Four estimates tested against bounds for atoms coupled to cavities on a graph of seven sites and ten bonds

The bonds ⟨ij⟩ are 1–2, 1–3, 2–4, 2–5, 3–6, 3–7, 4–5, 4–7, 5–6, 6–7. N bosonic excitations hop by −Σ t(bᵢ†bⱼ + bⱼ†bᵢ). On site 1 a two-level atom holds at most one, at energy δ, and elsewhere a cavity holds any number, at energy 0. On which side of the lowest eigenvalue E₀ do the usual estimates from three moments of a state φ fall?
  (a) N = 2; t = 2 on 4–5, 6–7 and 1 elsewhere; δ = −2; φ is built from a configuration of lowest energy
  (b) N = 2; t = 3; δ = −1; φ is built from a configuration of lowest energy

Bounds are rounded outwards (lower ones down, upper ones up), while estimates and Ritz values are rounded to the nearest. Percentages come from the rounded numbers as printed.

(a) Use the symmetric wavefunction ψ of the N positions, labelled by the sites' occupations. A hop from a site with n bosons then carries a factor n. No off-diagonal element is positive, so by Perron–Frobenius some ground state is nonnegative and has every symmetry. Up to the site permutations (4 5)(6 7) and (2 3)(4 6)(5 7), the amplitudes (with their weights) are ψ₁ on 1100000 (4), ψ₂ on 1001000 (8), ψ₃ on 0200000 (2), ψ₄ on 0110000 (2), ψ₅ on 0101000 (8), ψ₆ on 0100010 (8), ψ₇ on 0002000 (4), ψ₈ on 0001100 (4), ψ₉ on 0001010 (4), ψ₁₀ on 0001001 (4). The weight w counts the configurations that share an amplitude, times N!/Π nᵢ!. H is symmetric for the squared norm Σ wψ², and ⟨H⟩ = Σ wψ(Hψ)/Σ wψ². On the amplitudes, H acts as
  (Hψ)₁ = −2ψ₁ − 2ψ₂ − ψ₃ − ψ₄
  (Hψ)₂ = −ψ₁ − 5ψ₂ − ψ₅ − ψ₆
  (Hψ)₃ = −2ψ₁ − 4ψ₅
  (Hψ)₄ = −2ψ₁ − 4ψ₆
  (Hψ)₅ = −ψ₂ − ψ₃ − 2ψ₅ − ψ₆ − ψ₇ − ψ₈
  (Hψ)₆ = −ψ₂ − ψ₄ − ψ₅ − 2ψ₆ − ψ₉ − ψ₁₀
  (Hψ)₇ = −2ψ₅ − 4ψ₈ − 2ψ₁₀
  (Hψ)₈ = −2ψ₅ − 4ψ₇ − 2ψ₉
  (Hψ)₉ = −2ψ₆ − 2ψ₈ − 4ψ₁₀
  (Hψ)₁₀ = −2ψ₆ − 2ψ₇ − 4ψ₉

φ = (1, 0, 0, 0, 0, 0, 0, 0, 0, 0) has Hφ = (−2, −1, −2, −2, 0, 0, 0, 0, 0, 0) and H²φ = (10, 7, 4, 4, 3, 3, 0, 0, 0, 0). Its means of H, H² and H³ are −8/4, 40/4, −168/4, so its energy is η = −2, with variance σ² = 6 and third central moment κ = 2. In the span of φ and Hφ, the Ritz values are η + y ± √(y² + σ²) with y = κ/(2σ²), here −11/6 ± √(1/36 + 6) ≈ −4.288, 0.622, and φ's squared overlap with the lower state is p = [1 + y/√(y² + σ²)]/2 ≈ 0.534.

For any positive ψ, the lowest level is a weighted average of the entry-by-entry ratios Hψ/ψ, as the overlap of ψ with that nonnegative ground state shows. So the least ratio is a lower bound (Barta), while ⟨H⟩ is an upper bound. ψ = (19, 31, 21, 21, 29, 29, 39, 39, 39, 39) gives Hψ = (−142, −232, −154, −154, −217, −217, −292, −292, −292, −292), with ratios of about −7.47, −7.48, −7.33, −7.33, −7.48, −7.48, −7.49, −7.49, −7.49, −7.49. The least gives E₀ ≥ −292/39 ≥ −7.4872, and ⟨H⟩ = (−10792 − 57536 − 6468 − 6468 − 50344 − 50344 − 45552 − 45552 − 45552 − 45552)/(1444 + 7688 + 882 + 882 + 6728 + 6728 + 6084 + 6084 + 6084 + 6084) ≤ −7.4794.

Hence −7.4872 ≤ E₀ ≤ −7.4794, a gap of 0.14% of the trial energy's depth below the best unsymmetrized configuration (at −2). Numerically (uncertified) E₀ ≈ −7.47960, so the lower bound has 97% of the slack.

Set against that enclosure, the estimates from φ (with the Ritz values and p unrounded) are
  Weinstein, η − σ: −4.449, above E₀
  Temple, η − σ²/(β − η) with the upper Ritz value for β: −4.288, above E₀
  Davidson, which multiplies the lower Ritz value's gain on η by 2 − p: −5.355, above E₀
  connected moments, η − σ⁴/κ: −20.000, below E₀
Temple's formula has returned the lower Ritz value, an upper bound: it needs a β that is at most the second level. Weinstein's interval η ± σ always holds some level, but here not the lowest.

(b) Now
  (Hψ)₁ = −ψ₁ − 6ψ₂ − 3ψ₃ − 3ψ₄
  (Hψ)₂ = −3ψ₁ − 7ψ₂ − 3ψ₅ − 3ψ₆
  (Hψ)₃ = −6ψ₁ − 12ψ₅
  (Hψ)₄ = −6ψ₁ − 12ψ₆
  (Hψ)₅ = −3ψ₂ − 3ψ₃ − 3ψ₅ − 3ψ₆ − 3ψ₇ − 3ψ₈
  (Hψ)₆ = −3ψ₂ − 3ψ₄ − 3ψ₅ − 3ψ₆ − 3ψ₉ − 3ψ₁₀
  (Hψ)₇ = −6ψ₅ − 6ψ₈ − 6ψ₁₀
  (Hψ)₈ = −6ψ₅ − 6ψ₇ − 6ψ₉
  (Hψ)₉ = −6ψ₆ − 6ψ₈ − 6ψ₁₀
  (Hψ)₁₀ = −6ψ₆ − 6ψ₇ − 6ψ₉

φ = (1, 0, 0, 0, 0, 0, 0, 0, 0, 0) has Hφ = (−1, −3, −6, −6, 0, 0, 0, 0, 0, 0) and H²φ = (55, 24, 6, 6, 27, 27, 0, 0, 0, 0). Its means of H, H² and H³ are −4/4, 220/4, −940/4, so η = −1, with σ² = 54 and κ = −72. The Ritz values are −5/3 ± √(4/9 + 54) ≈ −9.045, 5.712, and p ≈ 0.455.

ψ = (32, 40, 48, 48, 54, 54, 59, 59, 59, 59) gives Hψ = (−560, −700, −840, −840, −942, −942, −1032, −1032, −1032, −1032), with ratios of about −17.5, −17.5, −17.5, −17.5, −17.44, −17.44, −17.49, −17.49, −17.49, −17.49. The least gives E₀ ≥ −35/2 = −17.5, and ⟨H⟩ = (−71680 − 224000 − 80640 − 80640 − 406944 − 406944 − 243552 − 243552 − 243552 − 243552)/(4096 + 12800 + 4608 + 4608 + 23328 + 23328 + 13924 + 13924 + 13924 + 13924) ≤ −17.4761.

Hence −17.5 ≤ E₀ ≤ −17.4761, a gap of 0.15% of the trial energy's depth below the best unsymmetrized configuration (at −1). Numerically E₀ ≈ −17.4762, so the lower bound has over 99% of the slack.

Set against that enclosure, the estimates from φ (with the Ritz values and p unrounded) are
  Weinstein: −8.348, above E₀
  Temple: −9.045, above E₀
  Davidson: −13.431, above E₀
  connected moments: 39.500, above E₀